Five pairs in 10 levels with a shell gap, with constant pairing

A grain has 10 twofold levels at ε₁, …, ε₁₀ = 0, 1, 2, 3, 4, 6, 7, 8, 9, 10. With b_i† creating a pair in level i and n_i = b_i†b_i = 0 or 1, H = Σ 2ε_i n_i − Σ G_ij b_i†b_j, where G_ij = 0.5 for all i and j. Bound the lowest energy E of 10 electrons that are all paired (252 states).

Bounds are rounded outwards (lower ones down, upper ones up). Gaps come from the printed numbers.

The best single filling of five levels gives E ≤ 20 − 2.5 = 17.5. Second-order perturbation theory lowers that by 0.5²/4 + 0.5²/6 + 0.5²/6 + 0.5²/8 + … (25 terms) ≈ 0.602, to 16.898, which the bounds below show to be over E. ⟨H⟩ is linear in the positive matrix P_ij = ⟨b_i†b_j⟩ of trace 5, and a single pair's energies are ≥ −1.08, 1.38, 3.48, 5.54, …, so E ≥ 5·(−1.08) = −5.40. Yang's cap of 5·6/10 = 3 on P's eigenvalues gives E ≥ 3·(−1.08) + 2·1.38 ≥ −0.48.

Projected BCS gives E ≤ 16.521 and diagonalization gives E ≤ 16.493, a gain of 1.007 on the single filling, and gaps are shares of that. Minimizing ⟨H⟩ under more and more conditions that every state obeys (⪰ 0 marks a Gram matrix) gives lower bounds:
(1) P ⪰ 0, ⟨n_i⟩ ≤ 1 and Σ⟨n_i⟩ = 5 (55 moments, 30 ms): E ≥ 3.765, gap 1264%. This optimum has |P(1,2)| = 1.00, above √((1 − ⟨n₁⟩)(1 − ⟨n₂⟩)) = √((1 − 1.00)(1 − 1.00)), which (2) forbids.
(2) Holes, ⟨b_i b_j†⟩ ⪰ 0 (55 moments, 30 ms): E ≥ 16.373, gap 12%.
(3) Positive density matrices for all 45 sets of two levels (100 moments, 0.1 s): E ≥ 16.373, no gain to these digits.
(4) ⟨n_i n_j⟩ ⪰ 0 and Σ_j ⟨n_i n_j⟩ = 5⟨n_i⟩ (100 moments, 0.1 s): E ≥ 16.452, gap 4.1%.
(5) The 20 matrices ⟨m b_i†b_j + (1 − m) b_j b_i†⟩ ⪰ 0, with m = n_k or 1 − n_k and i, j ≠ k (100 moments, 0.2 s): E ≥ 16.452, no gain to these digits.
(6) Both halves of (5) separately, with Σ_(k≠i,j) ⟨n_k b_i†b_j⟩ = 4 P_ij for i ≠ j (460 moments, 0.4 s): E ≥ 16.460, gap 3.3%.
At (5), dropping (2) gives 16.409, (3) gives 16.373 and (4) gives 16.374.

Some of the moments at some of these optima (uncertified), beside the trial states':
optimum | (1) | (2) | (4) | (6) | projected BCS | diagonalization
⟨n₁⟩ | 1.00 | 0.98 | 0.98 | 0.99 | 0.99 | 0.99
⟨n₂⟩ | 1.00 | 0.97 | 0.98 | 0.98 | 0.98 | 0.98
⟨n₃⟩ | 1.00 | 0.96 | 0.97 | 0.97 | 0.97 | 0.97
⟨n₄⟩ | 1.00 | 0.93 | 0.95 | 0.95 | 0.96 | 0.96
⟨n₅⟩ | 0.60 | 0.88 | 0.91 | 0.91 | 0.92 | 0.92
⟨n₆⟩ | 0.15 | 0.12 | 0.09 | 0.09 | 0.08 | 0.08
⟨n₇⟩ | 0.10 | 0.07 | 0.05 | 0.05 | 0.04 | 0.04
⟨n₈⟩ | 0.07 | 0.04 | 0.03 | 0.03 | 0.03 | 0.03
⟨n₉⟩ | 0.05 | 0.03 | 0.02 | 0.02 | 0.02 | 0.02
⟨n₁₀⟩ | 0.04 | 0.02 | 0.02 | 0.01 | 0.01 | 0.01
P(5,1) | 0.78 | 0.05 | 0.03 | 0.03 | 0.03 | 0.03
P(5,4) | 0.78 | 0.09 | 0.06 | 0.06 | 0.06 | 0.06
P(5,6) | 0.30 | 0.25 | 0.22 | 0.21 | 0.17 | 0.19
P(5,7) | 0.24 | 0.18 | 0.14 | 0.14 | 0.13 | 0.14
P(5,10) | 0.15 | 0.09 | 0.07 | 0.07 | 0.07 | 0.07
P's top eigenvalue | 5.00 | 1.40 | 1.28 | 1.28 | 1.24 | 1.26

In all, E is 16.460 to 16.493, with the lower bound from step (6), whose own certificate isn't printed. Other sectors are bounded by separate runs of step (6) and of the trial states. A single electron added to level 6 blocks it and brings ε = 6, for an energy of 22.887 to 22.896, while 5 pairs have 16.460 to 16.493 and 6 have 27.740 to 27.781. The first minus the mean of the other two, an odd–even difference, is 0.750 to 0.796, so an unpaired electron in this level costs energy.